28 strictly correlated electrons in a harmonic dot

In the continuous plane, 28 electrons have the angle-averaged density ρ of oscillator orbitals of unit length. By radial nodes and angular momentum, the occupations are 2 in (0, 0), 4 in (0, 1), 4 in (0, 2), 2 in (1, 0), 4 in (0, 3), 4 in (1, 1), 4 in (0, 4) and 4 in (1, 2). Pairs at distance d repel with w = 1/d − 1/√(d² + 16). V is the least mean repulsion of any plan, a joint distribution of the 28 positions with density ρ.

Bounds on V are rounded outwards (lower ones down, upper ones up), and percentages come from the printed numbers unless stated otherwise.

A first bound uses only ∫r²ρ = 2·1 + 4·2 + 4·3 + 2·3 + 4·4 + 4·4 + 4·5 + 4·5 = 100. As Σ_{i<j} d² = 28Σ|r_i|² − |Σr_i|², the mean d² of the 378 pairs is at most (2/27)·100 ≈ 7.41, and since w is falling and convex in d², V is at least 378 times w at that d²: V ≥ 60.

Upper bounds. The mean number N(r) within r is 1, 2, … at r = 0.477, 0.658, 0.793, 0.908, 1.01, 1.11, 1.20, 1.29, 1.38, 1.46, 1.55, 1.63, 1.70, 1.78, 1.85, 1.92, 1.99, 2.06, 2.13, 2.20, 2.28, 2.35, 2.44, 2.53, 2.64, 2.78, 2.99. Cut ρ into 2800 thin annuli of equal weight, deal them into 100 equally likely configurations, optimize each one's angles and rotate it at random. Placing electrons at N(r) = t, 1 + t, 2 + t, … for 0 < t < 1 gives V ≤ 112.815, the zigzag t, 2 − t, 2 + t, 4 − t, 4 + t, … gives 112.787, and annealing the deal gives 112.515 (35 s).

Lower bounds. Suppose w ≥ g = u(r) + u(r′) + Σ_{l≤L} K_l(r, r′) cos lθ at all radii and mutual angles θ, where each kernel K_l is positive semidefinite. Summed over all pairs and self-pairs, its term is a sum of squared multipole moments, which average at least those of ρ (zero for l > 0). So V ≥ 27∫ρu + ½∬ρρK₀ − ½Σ∫ρK_l(r, r). A semidefinite program finds g in 22 radial splines, and interval arithmetic checks it everywhere, lowering it slightly where needed. Gaps to the best plan are relative to its repulsion:
L | unknowns | V ≥ | gap | time | g at r = r′ = 1.8
0 | 253 | 48.384 | 57% | 5 s | 0.092
1 | 506 | 78.644 | 30% | 10 s | 0.182 + 0.157 cos θ
2 | 759 | 94.240 | 16% | 11 s | 0.248 + 0.255 cos θ + 0.099 cos 2θ
3 | 1012 | 102.469 | 8.9% | 12 s | 0.295 + 0.326 cos θ + 0.158 cos 2θ + 0.062 cos 3θ
4 | 1265 | 106.975 | 4.9% | 15 s | 0.331 + 0.384 cos θ + 0.206 cos 2θ + 0.103 cos 3θ + 0.041 cos 4θ
6 | 1771 | 110.893 | 1.4% | 23 s | 0.380 + 0.464 cos θ + 0.276 cos 2θ + 0.162 cos 3θ + 0.091 cos 4θ + 0.046 cos 5θ + 0.017 cos 6θ
8 | 2277 | 112.041 | 0.42% | 32 s | 0.408 + 0.514 cos θ + 0.319 cos 2θ + 0.200 cos 3θ + 0.123 cos 4θ + 0.072 cos 5θ + 0.040 cos 6θ + 0.019 cos 7θ + 0.007 cos 8θ
12 | 3289 | 112.352 | 0.14% | 76 s | 0.425 + 0.543 cos θ + 0.345 cos 2θ + 0.223 cos 3θ + 0.143 cos 4θ + 0.090 cos 5θ + 0.055 cos 6θ + 0.031 cos 7θ + 0.017 cos 8θ + 0.008 cos 9θ + 0.003 cos 10θ + 0.001 cos 11θ
Terms of g under 0.0005 in size are left out.

So 112.352 ≤ V ≤ 112.515. What follows is uncertified. In the best plan, multipole fluctuations account for 3% of the unrounded gap (l = 1), 3% (l = 2), 3% (l = 3), 2% (l = 4) and 2% (l = 7). The rest is any other l, w − g on the plan's pairs, and discretization.

The bound's derivative approximates the Kantorovich potential v = δV/δρ; a trap −v would balance the repulsion. The last three columns are averages over the best plan, for an electron at r and for the count within r:
r | N(r) | ρ | v − v(3.4) | outward force | distance to nearest neighbour | count's variance
0.22 | 0.20 | 1.3 | 9.07 | 0.31 | 0.84 | 0.2
0.38 | 0.62 | 1.4 | 9.01 | 0.59 | 0.84 | 0.2
0.86 | 3.57 | 1.6 | 8.44 | 1.9 | 0.84 | 0.3
1.2 | 6.98 | 1.5 | 7.63 | 2.8 | 0.82 | 0.5
1.4 | 9.25 | 1.3 | 7.03 | 3.2 | 0.83 | 0.9
1.7 | 12.96 | 1.2 | 5.99 | 3.8 | 0.88 | 1.1
1.9 | 15.70 | 1.2 | 5.21 | 4.1 | 0.91 | 0.6
2.1 | 18.57 | 1.1 | 4.37 | 4.3 | 0.92 | 0.4
2.3 | 21.31 | 0.89 | 3.51 | 4.2 | 0.98 | 0.9
2.6 | 24.62 | 0.55 | 2.31 | 3.7 | 1.1 | 0.5
3.1 | 27.34 | 0.13 | 0.717 | 2.7 | 1.3 | 0.3
3.4 | 27.82 | 0.040 | 0 | 2.1 | 1.5 | 0.2

How closely the rounded series for g follow w at r = r′ = 1.8 (rounded and not yet lowered, they can slightly exceed it):
θ | w | L = 1 | L = 2 | L = 4 | L = 12
15° | 1.880 | 0.334 | 0.580 | 0.974 | 1.475
30° | 0.830 | 0.318 | 0.518 | 0.746 | 0.830
45° | 0.489 | 0.293 | 0.428 | 0.489 | 0.489
60° | 0.328 | 0.261 | 0.326 | 0.297 | 0.328
75° | 0.237 | 0.223 | 0.228 | 0.200 | 0.237
90° | 0.182 | 0.182 | 0.149 | 0.166 | 0.182
105° | 0.147 | 0.141 | 0.096 | 0.147 | 0.147
120° | 0.124 | 0.104 | 0.071 | 0.119 | 0.125
150° | 0.099 | 0.046 | 0.077 | 0.081 | 0.098
180° | 0.092 | 0.025 | 0.092 | 0.091 | 0.092

Each program's dual is a relaxed pair distribution. In any plan 28 + 2⟨Σ_{i<j} cos lθ⟩ is a mean square, but these distributions need to keep it nonnegative only for l ≤ L:
l | L = 1 | L = 2 | L = 4 | L = 12 | plan
1 | 0.1 | 0.2 | 0.1 | 0.3 | 0.4
2 | −720 | 0.3 | 0.4 | 0.9 | 0.7
3 | 107 | −706 | 2.7 | 0.6 | 1.1
4 | 758 | 125 | 1.0 | 2.1 | 1.5
5 | −100 | 85 | −639 | 9 | 9
6 | −672 | 716 | 156 | 5 | 6